The second gap of the optical superlattice 8 cos 2x + 6 cos 6x + 12 cos 8x

An atom on the infinite line has H = −d²/dx² + V with V = 8 cos 2x + 6 cos 6x + 12 cos 8x, of period π, in recoil units. Bound the gap between bands 2 and 3.

Bounds are rounded outwards (lower ones down, upper ones up). Percentages, and bounds on the gap for this V, come from the printed numbers.

V is even, so by Floquet theory gap n lies between the levels aₙ and bₙ that grow out of cos nx and sin nx. Here they are a₂ and b₂, of period π. Subdividing the period proves V ≥ v = −14.5, against −26 from the amplitudes alone.

a₂ is the second level among 1, cos 2x, cos 4x, …, where
V × 1 = 8 cos 2x + 6 cos 6x + 12 cos 8x
V cos 2x = 4 + 7 cos 4x + 6 cos 6x + 3 cos 8x + 6 cos 10x
V cos 4x = 7 cos 2x + 6 cos 4x + 4 cos 6x + 3 cos 10x + 6 cos 12x
V cos 6x = 3 + 6 cos 2x + 4 cos 4x + 4 cos 8x + 3 cos 12x + 6 cos 14x
V cos 8x = 6 + 3 cos 2x + 4 cos 6x + 4 cos 10x + 3 cos 14x + 6 cos 16x
Twice the mean of f(H − E)g, for f and g up to cos 8x, is the matrix

  [−2E, 8, 0, 6, 12]
  [8, 4 − E, 7, 6, 3]
  [0, 7, 22 − E, 4, 0]
  [6, 6, 4, 36 − E, 4]
  [12, 3, 0, 4, 64 − E]

At E = 4.28 its pivots in Gaussian elimination (exact in sign) are −8.56, 7.20, 10.9, 12.3 and −0.698. As two are negative, min–max gives a₂ < 4.28. On the omitted waves H − E ≥ q² + v − E, where q ≥ 10 is the wave number. So the Schur complement is at least the matrix minus Σ uuᵀ/(q² + v − E), with u each wave's column of couplings. For the lower bound take E = 4.09:

omitted | u | denominator
cos 10x | (0, 6, 3, 0, 4) | 100 − 14.5 − 4.09 = 81.41
cos 12x | (0, 0, 6, 3, 0) | 144 − 14.5 − 4.09 = 125.41
cos 14x | (0, 0, 0, 6, 3) | 196 − 14.5 − 4.09 = 177.41
cos 16x | (0, 0, 0, 0, 6) | 256 − 14.5 − 4.09 = 237.41

The entries that change are
(2, 2): −0.09 − 36/81.41 ≈ −0.5322
(2, 3): 7 − 18/81.41 ≈ 6.7789
(2, 5): 3 − 24/81.41 ≈ 2.7052
(3, 3): 17.91 − 9/81.41 − 36/125.41 ≈ 17.5124
(3, 4): 4 − 18/125.41 ≈ 3.8565
(3, 5): 0 − 12/81.41 ≈ −0.1474
(4, 4): 31.91 − 9/125.41 − 36/177.41 ≈ 31.6353
(4, 5): 4 − 18/177.41 ≈ 3.8985
(5, 5): 59.91 − 16/81.41 − 9/177.41 − 36/237.41 ≈ 59.5111

The pivots become −8.18, 7.29, 11.2, 12.1 and 0.745. As only one is negative, a₂ ≥ 4.09.

b₂ is the lowest level among sin 2x, sin 4x, sin 6x, …, where
V sin 2x = sin 4x − 6 sin 6x + 3 sin 8x + 6 sin 10x
V sin 4x = sin 2x − 6 sin 4x + 4 sin 6x + 3 sin 10x + 6 sin 12x
V sin 6x = −6 sin 2x + 4 sin 4x + 4 sin 8x + 3 sin 12x + 6 sin 14x
V sin 8x = 3 sin 2x + 4 sin 6x + 4 sin 10x + 3 sin 14x + 6 sin 16x
V sin 10x = 6 sin 2x + 3 sin 4x + 4 sin 8x + 4 sin 12x + 3 sin 16x + 6 sin 18x
Up to sin 10x the matrix is

  [4 − E, 1, −6, 3, 6]
  [1, 10 − E, 4, 0, 3]
  [−6, 4, 36 − E, 4, 0]
  [3, 0, 4, 64 − E, 4]
  [6, 3, 0, 4, 100 − E]

At E = 2.05 its pivots are 1.95, 7.44, 8.75, 32.4 and −0.617. As one is negative, b₂ < 2.05. For the lower bound take E = 2.03:

omitted | u | denominator
sin 12x | (0, 6, 3, 0, 4) | 144 − 14.5 − 2.03 = 127.47
sin 14x | (0, 0, 6, 3, 0) | 196 − 14.5 − 2.03 = 179.47
sin 16x | (0, 0, 0, 6, 3) | 256 − 14.5 − 2.03 = 239.47
sin 18x | (0, 0, 0, 0, 6) | 324 − 14.5 − 2.03 = 307.47

The entries that change are
(2, 2): 7.97 − 36/127.47 ≈ 7.688
(2, 3): 4 − 18/127.47 ≈ 3.859
(2, 5): 3 − 24/127.47 ≈ 2.812
(3, 3): 33.97 − 9/127.47 − 36/179.47 ≈ 33.699
(3, 4): 4 − 18/179.47 ≈ 3.900
(3, 5): 0 − 12/127.47 ≈ −0.094
(4, 4): 61.97 − 9/179.47 − 36/239.47 ≈ 61.770
(4, 5): 4 − 18/239.47 ≈ 3.925
(5, 5): 97.97 − 16/127.47 − 9/239.47 − 36/307.47 ≈ 97.690

The pivots become 1.97, 7.18, 8.79, 32.9 and 2.29. As none is negative, b₂ ≥ 2.03.

So 2.04 ≤ a₂ − b₂ ≤ 2.25. With other numbers of waves in each sector:

waves | b₂ | a₂ | uncertainty/gap | time
2 | [1.1, 3.9] | [−1.2, 8.1] | 581% | 3 ms
3 | [1.90, 2.51] | [2.7, 6.2] | 197% | 3 ms
4 | [1.99, 2.29] | [3.8, 5.1] | 77% | 2 ms
5 | [2.035, 2.049] | [4.09, 4.28] | 9.8% | 2 ms
6 | [2.0362, 2.0437] | [4.112, 4.163] | 2.8% | 2 ms
7 | [2.0366, 2.0380] | [4.117, 4.130] | 0.69% | 2 ms
8 | [2.03668, 2.03694] | [4.1184, 4.1208] | 0.13% | 2 ms
9 | [2.0366954, 2.0366989] | [4.11856, 4.11868] | 0.0059% | 2 ms
10 | [2.0366954, 2.0366975] | [4.118563, 4.118604] | 0.0021% | 3 ms
11 | [2.03669550, 2.03669593] | [4.1185652, 4.1185709] | 0.00029% | 3 ms

The gap therefore lies in [2.08186927, 2.08187540].

Perturbatively, a₂ − b₂ is about twice the amplitude for scattering from wave number −2 to 2. Keeping only forward steps:
−2 → 0 → 2: 4×4/4 ≈ 4.00
Twice that is about 8.00, which is 3.84 times the true value.

Changing one amplitude:

amplitude of cos 8x | a₂ − b₂
−12 | [0.822, 0.823]
0 | [1.48, 1.49]
6 | [1.80, 1.81]
12 | [2.08, 2.09]
24 | [2.53, 2.54]
36 | [2.91, 2.92]